The lowest band of a two-dimensional electron in a reversing magnetic field

H = −∂²/∂x² + (−i∂/∂y − A(x))² + V(x) acts in the continuum plane. The field B = A′ is −2 for x < 0, 2 for 0 < x < 2 and 1 for x > 2, and A(0) = 0. V is −0.5 for 0 < x < 2, and otherwise 0. Enclose E, the bottom of the spectrum.

Bounds are rounded outwards (lower ones down, upper ones up), and the least values of G and the parabolas' minima are rounded down. Gaps come from the printed numbers.

Here A = −2x, 2x and x + 2 in turn. For ψ = e^(iky)f(x), the potential for f is (A − k)² + V, with lowest level E(k). The commutator of the two velocities gives H ≥ B + V ≥ −2. Keeping some kinetic energy, H ≥ −0.9975∂²/∂x² + 0.05B + V, a potential with steps −0.1, −0.4 and 0.05 whose spectrum starts above −0.134.

From above, take f = 4 − x² on −2 < x < 2, and 0 elsewhere.
x | ∫f² | ∫f′² | ∫Af² | ∫A²f²
−2 to 0 | 256/15 | 32/3 | 64/3 | 4096/105
0 to 2 | 256/15 | 32/3 | 64/3 | 4096/105
The best k is ⟨A⟩ ≈ 1.2500, with energy 0.6250 + 2.2857 − 1.5625 − 0.2500 (the last from V), so E ≤ 1.099.

At k = 1.1, for any continuous F, expanding ∫(f′ + Ff)² ≥ 0 bounds E(k) by the least of G = F′ − F² + (A − 1.1)² + V.
x | F | G | least
below −1 | 0.3 + 1.6x | 2.72 + 3.44x + 1.44x² | 0.665
−1 to −0.75 | 0.26 + 1.56x | 2.7024 + 3.5888x + 1.5664x² | 0.680
−0.75 to −0.5 | 0.08 + 1.32x | 2.5236 + 4.1888x + 2.2576x² | 0.651
−0.5 to −0.25 | −0.08 + x | 2.2036 + 4.56x + 3x² | 0.673
−0.25 to 0 | −0.23 + 0.4x | 1.5571 + 4.584x + 3.84x² | 0.651
0 to 0.25 | −0.23 + 0.8x | 1.4571 − 4.032x + 3.36x² | 0.659
0.25 to 0.5 | −0.34 + 1.24x | 1.8344 − 3.5568x + 2.4624x² | 0.671
0.5 to 0.75 | −0.42 + 1.4x | 1.9336 − 3.224x + 2.04x² | 0.663
0.75 to 1 | −0.42 + 1.4x | 1.9336 − 3.224x + 2.04x² | 0.659
1 to 1.25 | −0.34 + 1.32x | 1.9144 − 3.5024x + 2.2576x² | 0.669
1.25 to 1.5 | 0.16 + 0.92x | 1.6044 − 4.6944x + 3.1536x² | 0.663
1.5 to 1.75 | 1.66 − 0.08x | −2.1256 − 4.1344x + 3.9936x² | 0.658
1.75 to 2 | 5.51 − 2.28x | −31.9301 + 20.7256x − 1.1984x² | 0.669
above 2 | −1.05 + x | 0.7075 + 3.9x | 8.507
So E(1.1) ≥ 0.651, against an uncertified estimate of 0.909.

Outside −4 ≤ k ≤ 8, |A − k| ≥ 4 for 0 ≤ x ≤ 2. Any zero of A − k then has 2.5 magnetic lengths of uniform field on each side. Cut out with Neumann ends, that oscillator starts above 0.98|B|, and the potential is higher everywhere else, so E(k) ≥ 0.98. In between, E(k) − k² is a minimum of functions linear in k, so it's concave and lies above its chords. Fine step potentials bound E(k) at each node:
k | E(k) ≥ | parabola below E back to the last node (rounded) | its minimum
−4 | 22.655 | – | –
0 | 1.739 | k² − 1.2290k + 1.7390 | 1.739 at 0
1 | 0.914 | k² − 1.8250k + 1.7390 | 0.906 at 0.91
1.3 | 0.929 | k² − 2.2500k + 2.1640 | 0.898 at 1.13
1.9 | 1.167 | k² − 2.8033k + 2.8833 | 0.918 at 1.40
3 | 1.393 | k² − 4.69455k + 6.47664 | 0.966 at 2.35
3.9 | 1.215 | k² − 7.0978k + 13.6863 | 1.091 at 3.55
4.6 | 1.076 | k² − 8.69857k + 19.92943 | 1.013 at 4.35
5.3 | 1.013 | k² − 9.9900k + 25.8700 | 0.919 at 5.00
5.7 | 1.003 | k² − 11.0250k + 31.3555 | 0.967 at 5.51
6 | 1.001 | k² − 11.7067k + 35.2410 | 0.979 at 5.85
6.5 | 1.000 | k² − 12.5020k + 40.0130 | 0.937 at 6.25
7 | 0.999 | k² − 13.5020k + 46.5130 | 0.936 at 6.75
7.5 | 0.999 | k² − 14.5000k + 53.4990 | 0.936 at 7.25
8 | 0.999 | k² − 15.5000k + 60.9990 | 0.936 at 7.75
The weakest stretch, 1 to 1.3, gives E ≥ 0.898.

Finite elements at k = 1.103 give E ≤ 0.90900. Adding nodes where the bound is weakest, with each E(k) bounded to five places:
nodes | weakest k | lower | gap/max abs(B) | seconds
2 | 2.90 | −25 | 13 | 0.9
4 | 1.02 | −2.6 | 1.8 | 2
7 | 1.88 | 0.13 | 0.39 | 2
11 | 6.50 | 0.75 | 0.080 | 4
16 | 0.91 | 0.9071 | 9.5e-4 | 5
20 | 1.08 | 0.90878 | 1.1e-4 | 6
With 20 nodes, the parabolas stay above the unrounded upper bound outside [1, 1.13], so any minimizing k lies there.

At k = 1.103, ⟨x⟩ ≈ 0.13, ⟨(A − k)²⟩ ≈ 0.601 and E″ ≈ 1.1, and the regions hold 0.4160, 0.5831 and 8.2e-4 of the state (uncertified). The band dips at least 0.091 below the bulk Landau level 1.